A ground-state bootstrap for a spin-½ chain of period two with XYY, ZXX and YY terms

Each cell n ∈ ℤ has two spins ½, with Pauli matrices (Xₙ, Yₙ, Zₙ) and (X′ₙ, Y′ₙ, Z′ₙ), and

H = Σₙ [X′ₙYₙ₊₁Y′ₙ₊₁ + 0.5 ZₙX′ₙXₙ₊₁ + Y′ₙYₙ₊₁ + 0.75 YₙY′ₙ].

Without a trial state, bound ⟨Y′ₙYₙ₊₁⟩ and the energy per cell, e, in every translation-invariant ground state.

Bounds are rounded outwards (lower ones down, upper ones up). Widths and percentages come from the printed bounds.

A ground state is stationary and no local operator A can lower its energy, so ⟨[H, A]⟩ = 0 and ⟨A†[H, A]⟩ ≥ 0. For example,

[H, Xₙ] = 2i(−Y′ₙ₋₁Zₙ − 0.75ZₙY′ₙ − X′ₙ₋₁ZₙY′ₙ + 0.5YₙX′ₙXₙ₊₁),
[H, Zₙ] = 2i(Y′ₙ₋₁Xₙ + 0.75XₙY′ₙ − 0.5Zₙ₋₁X′ₙ₋₁Yₙ + X′ₙ₋₁XₙY′ₙ),
[H, X′ₙ] = 2i(−0.75YₙZ′ₙ − Z′ₙYₙ₊₁ − X′ₙ₋₁YₙZ′ₙ),
[H, Z′ₙ] = 2i(0.75YₙX′ₙ + X′ₙYₙ₊₁ + X′ₙ₋₁YₙX′ₙ − 0.5ZₙY′ₙXₙ₊₁ − Y′ₙYₙ₊₁Y′ₙ₊₁).

A semidefinite program over locally translation-invariant density matrices on five spins (ordered 1, 1′, 2, …) gives only ⟨Y′ₙYₙ₊₁⟩ ≤ 1. Each line adds one equation, or the real part of one inequality, rescaled and with its strings translated to the origin. It was picked for its gain and brevity, from up to 12 violated ones tried at that step. Its value at the previous optimum and the program's new bound follow.
- A = Z₁X′₁: ⟨4Y′₁Y₂ + Z₁X′₁X₂⟩ ≤ 0 (was 4.00), and now ⟨Y′ₙYₙ₊₁⟩ ≤ 0.177.
- A = X₂ + 2iY′₁Z₂: ⟨15Y₁Y′₁ + 20Y′₁Y₂ + 12Y′₁Y′₂ + 2Z₁X′₁X₂ + 4X′₁Y₂Y′₂⟩ ≤ −16 (was 2.11), and now ⟨Y′ₙYₙ₊₁⟩ ≤ 0.099.
- A = 2X₂ − X′₁X₂ + 2iY′₁Z₂: ⟨4X′₁ − 7Y₁Y′₁ − 16Y′₁Y₂ − 8Y′₁Y′₂ − 3Y₁X′₁Y₂ − 5Z₁X′₁X₂ − 6X′₁Y₂Y′₂ − 4X′₁Y₂X′₂Y₃ + 4X′₁Z₂X′₂X₃ + 2Z′₁X₂X′₂X₃⟩ ≥ 16 (was 11.58), and now ⟨Y′ₙYₙ₊₁⟩ ≤ 0.032.
- A = X₁Z′₁ − 2Z₁X′₁: ⟨10Y′₁Y₂ − 4Y₁Y₂ − 4Y′₁Y′₂ + 2Z₁X′₁X₂ + X′₁Y₂Y′₂⟩ ≤ 0 (was 1.64), and now ⟨Y′ₙYₙ₊₁⟩ ≤ 0.006.

Starting afresh from e ≤ 2.138:
- A = Z₂ − iY′₁X₂: ⟨3Y₁Y′₁ + 4Y′₁Y₂ + 3Y′₁Y′₂ + 3Z₁X′₁X₂ − 2Z₁Z′₁Z₂ + 2X′₁Y₂Y′₂⟩ ≤ −4 (was 10.66), and now e ≤ −0.148.
- A = X₁Z′₁ − Z₁X′₁: ⟨8Y′₁Y₂ − 4Y₁Y₂ − 4Y′₁Y′₂ + Z₁X′₁X₂ + 2X′₁Y₂Y′₂⟩ ≤ 0 (was 8.85), and now e ≤ −0.233.
- A = X′₁X₂ − 2iY′₁Z₂ + 2Z′₁Z₂: ⟨4X′₁ − 21Y₁Y′₁ − 8Y′₁Y₂ + 6Y₁Y₂ + 10Y′₁Y′₂ − 3Y₁X′₁Y₂ − Z₁X′₁X₂ + 8X′₁Y₂Y₃ − 4X′₁Y₂X′₂Y₃ + 2Z′₁X₂X′₂X₃⟩ ≥ 0 (was −10.08), and now e ≤ −0.257.
No short condition was found that clearly improves ⟨Y′ₙYₙ₊₁⟩ ≥ −1.

The state may be averaged over complex conjugation and over the Pauli strings that commute with H, which settles many equations. With the remaining ones that fit the window (for single strings A within it), and the inequalities of all A on k adjacent spins, the bounds are as follows. Widths are those of e, relative to the estimate |e| ≈ 2.0642 from the trial state below.

spins | k | equations | ⟨Y′ₙYₙ₊₁⟩ | e | width / |e| | time
4 | 1 | 1 | −1 to 0.909 | −2.256 to 0.001 | 109% | 0.08 s
5 | 2 | 4 | −1 to −0.115 | −2.136 to −0.920 | 59% | 0.2 s
6 | 3 | 27 | −0.879 to −0.509 | −2.0901 to −1.418 | 33% | 3 s

A matrix-product state of bond dimension 32 has ⟨Y′ₙYₙ₊₁⟩ = −0.8596 and proves e ≤ −2.0642. On six spins:

conditions | ⟨Y′ₙYₙ₊₁⟩
equations only | −0.910 to 0.910
equations, k = 1 | −0.910 to 0.715
equations, k = 2 | −0.910 to −0.244
equations, k = 3 | −0.879 to −0.509
e ≤ −2.0642 only | −0.914 to −0.735
equations, k = 3, e ≤ −2.0642 | −0.875 to −0.786

The interval from commutators, of width 0.370, is 2.1 times wider than the one from the trial energy, of width 0.179. On six spins positivity alone gives e ≥ −2.0912, and commutators raise that to −2.0901, closing about 4% of its gap to −2.0642. Without a trial state, the best bounds are −0.879 ≤ ⟨Y′ₙYₙ₊₁⟩ ≤ −0.509 and −2.0901 ≤ e ≤ −1.418. They come from the first table's row for six spins. The programs' certificates are not printed.